Free energy of the Ising ferromagnet on the Lieb lattice with two types of bond

The infinite Lieb lattice has sites A, B and C in each cell (x,y). With a bare letter meaning cell 0, the bonds of type 1 are the translates of A–B and A–C; those of type 2 are the translates of A–B(−1,0) and A–C(0,−1). Each site has a spin + or −, and δᵢⱼ is 1 for equal spins and 0 otherwise. The Boltzmann weight has a factor 3^δᵢⱼ for each bond of type 1 and 2^δᵢⱼ for each bond of type 2. Up to a shift of the energy's zero, that is H = −ΣJσᵢσⱼ with βJ₁ = 0.549 and βJ₂ = 0.347. Z sums these weights on a box of N sites with free boundaries. Bound p = lim (ln Z)/N, which is −βf per site.

Bounds are rounded outwards (lower ones down, upper ones up). Gaps and percentages come from the printed numbers.

Give the states +, − independent probabilities (8/9, 1/9) on A; (4/5, 1/5) on B and C. By Gibbs–Bogoliubov, p is at least any state's entropy plus its mean log weight, here 0.4499 + (22/45) ln 3 + (22/45) ln 2, so p ≥ 1.3258.

Order the sites by y, then x, then letter, and write the weight as a product of one factor W per site, which depends on that site and on a few earlier ones, its shield. Summing over the last site turns its W into a number R(shield), and so on backwards, so each site multiplies Z by between min R and max R. Moving a positive factor from some sites in one W to their translates in another leaves p unchanged, and can make R more even. Each site is numbered 0, and its shield 1, 2, … is the first k of its list, but always includes those before the semicolon, with which it interacts.
A: B(−1,0), C(0,−1); C(1,−1), C(−1,0), C(2,−1), C(−2,0), C(3,−1), C(−3,0), C(4,−1), C(−4,0), C(5,−1)
B: A; C(1,−1), C(2,−1), C(3,−1), C(−1,0), C(4,−1), C(−2,0), C(5,−1), C(−3,0), C(6,−1), C(−4,0)
C: A; C(−1,0), C(−2,0), B, C(1,−1), C(2,−1), C(−3,0), C(3,−1), C(−4,0), C(4,−1), C(−5,0)
Shield states are listed up to reversing all spins.

With nothing moved, only the sites that interact with site 0 matter.
A: W = 2^(δ₀₁ + δ₀₂), so R(++) = 4 + 1 = 5, R(+−) = 2×2 = 4.
B: W = 3^δ₀₁, and R = 3 + 1 = 4 always.
C: W = 3^δ₀₁, and R = 3 + 1 = 4 always.
Hence 4 × 4 × 4 ≤ e^(3p) ≤ 5 × 4 × 4, and 1.386 ≤ p ≤ 1.461.

At k = 2, move factors from 1,2 of A to 0,2 of B.
A: W = 2^(δ₀₁ + δ₀₂) · (4/5)^δ₁₂, and R = 16/5 + 4/5 = 4 always.
B: W = 3^δ₀₁ · (5/4)^δ₀₂, so R(++) = 15/4 + 1 = 19/4, R(+−) = 3 + 5/4 = 17/4.
C: W = 3^δ₀₁, and R = 3 + 1 = 4 always.
Hence 4 × 17/4 × 4 ≤ e^(3p) ≤ 4 × 19/4 × 4, and 1.406 ≤ p ≤ 1.444.

At k = 3, move factors from 1,2 of A to 0,2 of B; 1,3 of A to 0,3 of B; 2,3 of A to 2,0 of C and 1,2 of B to 0,3 of A.
A: W = 2^(δ₀₁ + δ₀₂) · (4/5)^δ₁₂ · (30/31)^(δ₁₃ + δ₂₃) · (29/26)^δ₀₃, so R(+++) = 3.343 + 0.749 = 4.092, R(++−) = 3.200 + 0.892 = 4.092, R(+−+) = R(+−−) = 2.159 + 1.935 = 4.094.
B: W = 3^δ₀₁ · (5/4)^δ₀₂ · (31/30)^δ₀₃ · (26/29)^δ₁₂, so R(+++) = 403/116 + 26/29 = 507/116, R(++−) = 195/58 + 403/435 = 3731/870, R(+−+) = 31/10 + 5/4 = 87/20, R(+−−) = 3 + 31/24 = 103/24.
C: W = 3^δ₀₁ · (31/30)^δ₀₂, so R(+++) = R(++−) = 31/10 + 1 = 41/10, R(+−+) = R(+−−) = 3 + 31/30 = 121/30.
Hence, rounding outwards, 4.091 × 3731/870 × 121/30 ≤ e^(3p) ≤ 4.095 × 507/116 × 41/10, and 1.419 ≤ p ≤ 1.432.

At k = 5, move factors from 1,2 of A to 0,2 of B; 1,3 of A to 0,3 of B; 1,4 of A to 4,0 of C; 2,3 of A to 2,0 of C; 1,2 of B to 0,3 of A; 1,3 of B to 0,5 of A and 1,2 of C to 0,4 of A.
A: W = 2^(δ₀₁ + δ₀₂) · (4/5)^δ₁₂ · (30/31)^δ₁₃ · (103/104)^δ₁₄ · (59/61)^δ₂₃ · (19/17)^δ₀₃ · (62/61)^δ₀₅ · (60/59)^δ₀₄, so R(+++++) = 4.1685, R(++++−) = 4.1254, R(+++−+) = 4.1640, R(+++−−) = 4.1216, R(++−++) = 4.1613, R(++−+−) = 4.1230, R(++−−+) = 4.1617, R(++−−−) = 4.1242, R(+−+++) = 4.1313, R(+−++−) = 4.1270, R(+−+−+) = 4.1669, R(+−+−−) = 4.1637, R(+−−++) = 1.98024 + 2.14122 ≈ 4.1215, R(+−−+−) = 4.1246, R(+−−−+) = 4.1648, R(+−−−−) = 1.9344 + 2.2347 = 4.1691.
B: W = 3^δ₀₁ · (5/4)^δ₀₂ · (31/30)^δ₀₃ · (17/19)^δ₁₂ · (61/62)^δ₁₃, so R(++−++) = R(++−+−) = R(++−−+) = R(++−−−) = 3.35526 + 0.92456 ≈ 4.2798, R(+−+++) = R(+−++−) = R(+−+−+) = R(+−+−−) = 3.0500 + 1.2298 = 4.2798, R(+−−++) = R(+−−+−) = R(+−−−+) = R(+−−−−) = 3.0000 + 1.2917 = 4.2917, and otherwise R = 4.2915.
C: W = 3^δ₀₁ · (104/103)^δ₀₄ · (61/59)^δ₀₂ · (59/60)^δ₁₂, so R(+++−+) = R(+++−−) = R(++−−+) = R(++−−−) = 3.0500 + 0.9929 = 4.0429, R(+−+++) = R(+−++−) = R(+−−++) = R(+−−+−) = 3.0291 + 1.0339 = 4.0630, R(+−+−+) = R(+−+−−) = R(+−−−+) = R(+−−−−) = 3.0000 + 1.0439 = 4.0439, and otherwise R = 4.0629.
Hence, rounding outwards, 4.1214 × 4.2798 × 4.0428 ≤ e^(3p) ≤ 4.1692 × 4.2917 × 4.0631, and 1.4223 ≤ p ≤ 1.4288.

Next, arbitrary moved factors are optimized for each side separately, the lower one by a local search. The upper bound is then the Markov entropy decomposition, which replaces the entropy per site by that of a site given its shield. Gaps are relative to Δ = p − 1.2904, the gain over uniformly random states, which is 0.135 at the midpoint of the best bounds.
k | shield states | p ≥ | p ≤ | gap/Δ | time
1 | 4 | 1.396 | 1.461 | 48% | 0.09 s
2 | 6 | 1.409 | 1.444 | 26% | 0.1 s
3 | 12 | 1.4215 | 1.4309 | 7.0% | 0.1 s
4 | 24 | 1.4227 | 1.4293 | 4.9% | 0.2 s
5 | 48 | 1.4250 | 1.4267 | 1.3% | 0.2 s
7 | 192 | 1.42567 | 1.42599 | 0.24% | 0.5 s
9 | 768 | 1.425798 | 1.425858 | 0.044% | 4 s
11 | 3,072 | 1.425822 | 1.425834 | 0.0089% | 15 s

Adding C(2,−1) for A, C(−1,0) for B and C(1,−1) for C at k = 5 divides the gap by 3.9, while adding C(−1,0) for A, C(3,−1) for B and B for C at k = 4 removes 30% of it. The Bethe approximation, 1.42556, lies 0.19% of Δ below the best lower bound. At k = 7, the upper bound is 1.461 with nothing moved, no better with one-site factors, 1.42604 with pairs, no better with triples and 1.42599 with four-site factors, as with all factors.

The local distribution that attains the k = 11 upper bound has, uncertified, ⟨δᵢⱼ⟩ = 0.751 on type 1 and ⟨δᵢⱼ⟩ = 0.669 on type 2, against 0.733 and 0.733 in the product state. With the weight 2^(δᵢⱼ) changed to w^(δᵢⱼ), w = 200/101 gives p ≤ 1.421404 and w = 101/50 gives p ≤ 1.430280. As p is convex in ln w, with slope (2/3)⟨δᵢⱼ⟩ on type 2, chords to p ≥ 1.425822 prove 0.6660 ≤ ⟨δᵢⱼ⟩ ≤ 0.6721, averaged over bonds of type 2.